Two qubits with antisymmetric exchange, and two modes with longitudinal and transverse coupling

With Pauli matrices X, Y, Z and untruncated oscillators a and b, in units of a's quantum,
H = −0.25(X₁Z₂ − Z₁X₂) + a†a + 0.5b†b + 0.5Z₁(a + a†) + 0.3(X₁ + X₂)(b + b†).
Bound the ground energy E from below, by sums of squares and by constraints on the ground state's moments.

Bounds are rounded outwards (lower ones down, upper ones up). Gaps and percentages come from the printed numbers, unless stated otherwise.

H is real and commutes with Y₁Y₂(−1)^(a†a + b†b). A Ritz state with up to 12 quanta gives E ≤ −0.97808868, which is S ≈ 0.478 below the uncoupled level at −0.500. Dropping the squares A†A with A = 0.5Z₁ + a and 0.5A†A with A = 0.6(X₁ + X₂) + b leaves −0.61 − 0.36X₁X₂ − 0.25(X₁Z₂ − Z₁X₂), so E ≥ −1.2262, a gap of 0.52 S.

Any other squares A†A may be dropped too, if what remains acts on the qubits alone. Letting A combine a, a†, b, b† and qubit operators of the same symmetry gives −1.0525, closing 70% of that gap. Further terms in A, the best pair first, with the runners-up in brackets:
iY₁a and iY₁a†: −1.0205, 83% closed (in their place, the pair with iY₁b would reach about −1.0205 and that with Y₁Y₂b −1.0246).
Y₁Y₂b and Y₁Y₂b†: −0.9998, 91% closed (in their place, the pair with Z₁Z₂b would reach about −1.0009 and that with X₁Z₂b −1.0023).
X₁X₂b and X₁X₂b†: −0.9955, 93% closed (in their place, the pair with Z₁Z₂a would reach about −0.9961 and that with Z₁X₂b −0.9968).
Z₁X₂a and Z₁X₂a†: −0.9927, 94% closed (in their place, the pair with X₁X₂a would reach about −0.9933 and that with X₁Z₂b −0.9942).
X₁Z₂a and X₁Z₂a†: −0.9903, 95% closed (in their place, the pair with Y₁Y₂a would reach about −0.9904 and that with Z₁Z₂b −0.9909).

Pruned and rounded, such a certificate is H = R + Σ Qᵢⱼvᵢ†vⱼ, with Q positive semidefinite and given by its lower triangle:
v = (X₁, X₂, Z₂, iX₁Y₂, iY₁X₂, a, b, b†, iY₁a, iY₁a†),
Q = [0.484; 0.088, 0.219; −0.123, 0.049, 0.066; 0.131, 0.015, −0.044, 0.043; −0.112, −0.015, 0.046, −0.044, 0.056; 0, 0, 0, 0, 0, 0.001; 0.177, 0.312, 0.05, 0.04, −0.041, 0, 0.457; 0.123, −0.012, −0.05, 0.04, −0.041, 0, 0, 0.043; −0.382, −0.023, 0.04, −0.041, −0.047, 0, −0.038, −0.051, 0.956; −0.118, −0.023, 0.04, −0.041, 0.047, 0, −0.051, −0.038, 0, 0.043].
Expanding reproduces H's terms with oscillators, for example:
Z₁a: 0.382 + 0.118 = 0.5
X₁b: 0.177 + 0.123 = 0.3
X₂b: 0.312 − 0.012 = 0.3
a†a: 0.001 + 0.956 + 0.043 = 1
b†b: 0.457 + 0.043 = 0.5
X₂a: −0.047 + 0.047 = 0
Z₂b: 0.05 − 0.05 = 0
iY₁X₂a: −0.023 + 0.023 = 0
iY₁Z₂a: 0.04 − 0.04 = 0
iZ₁Y₂a: −0.041 + 0.041 = 0
What remains is R = −0.954 − 0.088(X₁X₂ − Z₁Z₂) + 0.026(X₁Z₂ + Z₁X₂) + 0.092Y₁Y₂, whose lowest eigenvalue gives E ≥ −1.046. This short version closes 73% of the first gap.

Allowing every A that is linear in the oscillators is the same as minimizing ⟨H⟩ over moments of degree 2 with all ⟨A†A⟩ ≥ 0, and gives −0.9873. An eigenstate also has ⟨[H, O]⟩ = 0, which that optimum violates. Of the most violated cases, these four gain most, with shares from unrounded bounds:
[H, Z₁b] = −0.3iY₁ − 0.3Z₁X₂ − 0.5Z₁b + 0.5iY₁Z₂b − 0.6i(Y₁b² + Y₁b†b) has the mean −0.049. Imposed alone, it closes 11% of what is left.
[H, Z₁a] = −0.5 − Z₁a + 0.5iY₁Z₂a − 0.6i(Y₁ab + Y₁b†a) has the mean 0.034. Imposed alone, it closes 7.4% of what is left.
[H, X₂b] = −0.3 − 0.3X₁X₂ − 0.5X₂b − 0.5iX₁Y₂b has the mean 0.018. Imposed alone, it closes 6.4% of what is left.
[H, X₁b] = −0.3 − 0.3X₁X₂ − 0.5X₁b + 0.5iY₁X₂b + i(Y₁ab + Y₁a†b) has the mean −0.019. Imposed alone, it closes 4.3% of what is left.
A ground state has ⟨O†[H, O]⟩ ≥ 0 as well, since O cannot lower its energy. The cases that limit the fourth moments are
O = a²: ⟨Z₁a†²a + 2a†²a²⟩ ≤ 0.
O = ab: ⟨0.3(X₁a†b†a + X₂a†b†a) + 0.5Z₁a†b†b + 1.5a†b†ab⟩ ≤ 0.
O = b²: ⟨0.6(X₁b†²b + X₂b†²b) + b†²b²⟩ ≤ 0.

In the table O runs over the products whose commutator fits the degree, and ⟨Oᵢ†[H, Oⱼ]⟩ is a positive matrix.
constraints | moments | lower bound | gap/S | time
degree 2: squares | 65 | −0.9873 | 0.019 | 20 ms
and [H, O] | 65 | −0.9823 | 0.0088 | 20 ms
and O†[H, O] | 65 | −0.9823 | 0.0088 | 40 ms
degree 4: squares alone | 291 | −0.9873 | 0.019 | 0.3 s
and O†[H, O] for O = a², ab, b² | 291 | −0.97888 | 0.0017 | 0.2 s
and [H, O] | 291 | −0.97828 | 4.0e-4 | 0.2 s
and O†[H, O] | 291 | −0.97808876 | 1.7e-7 | 0.7 s
Squares of degree 4 alone gain nothing, as their quartic terms cannot cancel. The solver's residuals are bounded with the ground state's ‖aᵏψ‖ ≤ 0.5ᵏ and ‖bᵏψ‖ ≤ 1.2ᵏ, which follow from taking those powers for O. Maximizing ⟨H⟩ under the last row's constraints gives E ≤ −0.978024 with no trial state.

With ⟨H⟩ held below the Ritz bound, the sixth row encloses these moments of the equal mixture of ground states:
moment | first row's optimum (uncertified) | proved
⟨X₁Z₂⟩ | 0.450 | [0.436, 0.441]
⟨Z₁X₂⟩ | −0.617 | [−0.616, −0.612]
⟨Z₁a⟩ | −0.305 | [−0.2955, −0.2950]
⟨X₁b⟩ | −0.733 | [−0.726, −0.721]
⟨X₂b⟩ | −0.868 | [−0.845, −0.840]
⟨a²⟩ | 0.153 | [0.1475, 0.1478]
⟨a†a⟩ | 0.109 | [0.1025, 0.1032]
⟨b†b⟩ | 0.874 | [0.831, 0.838]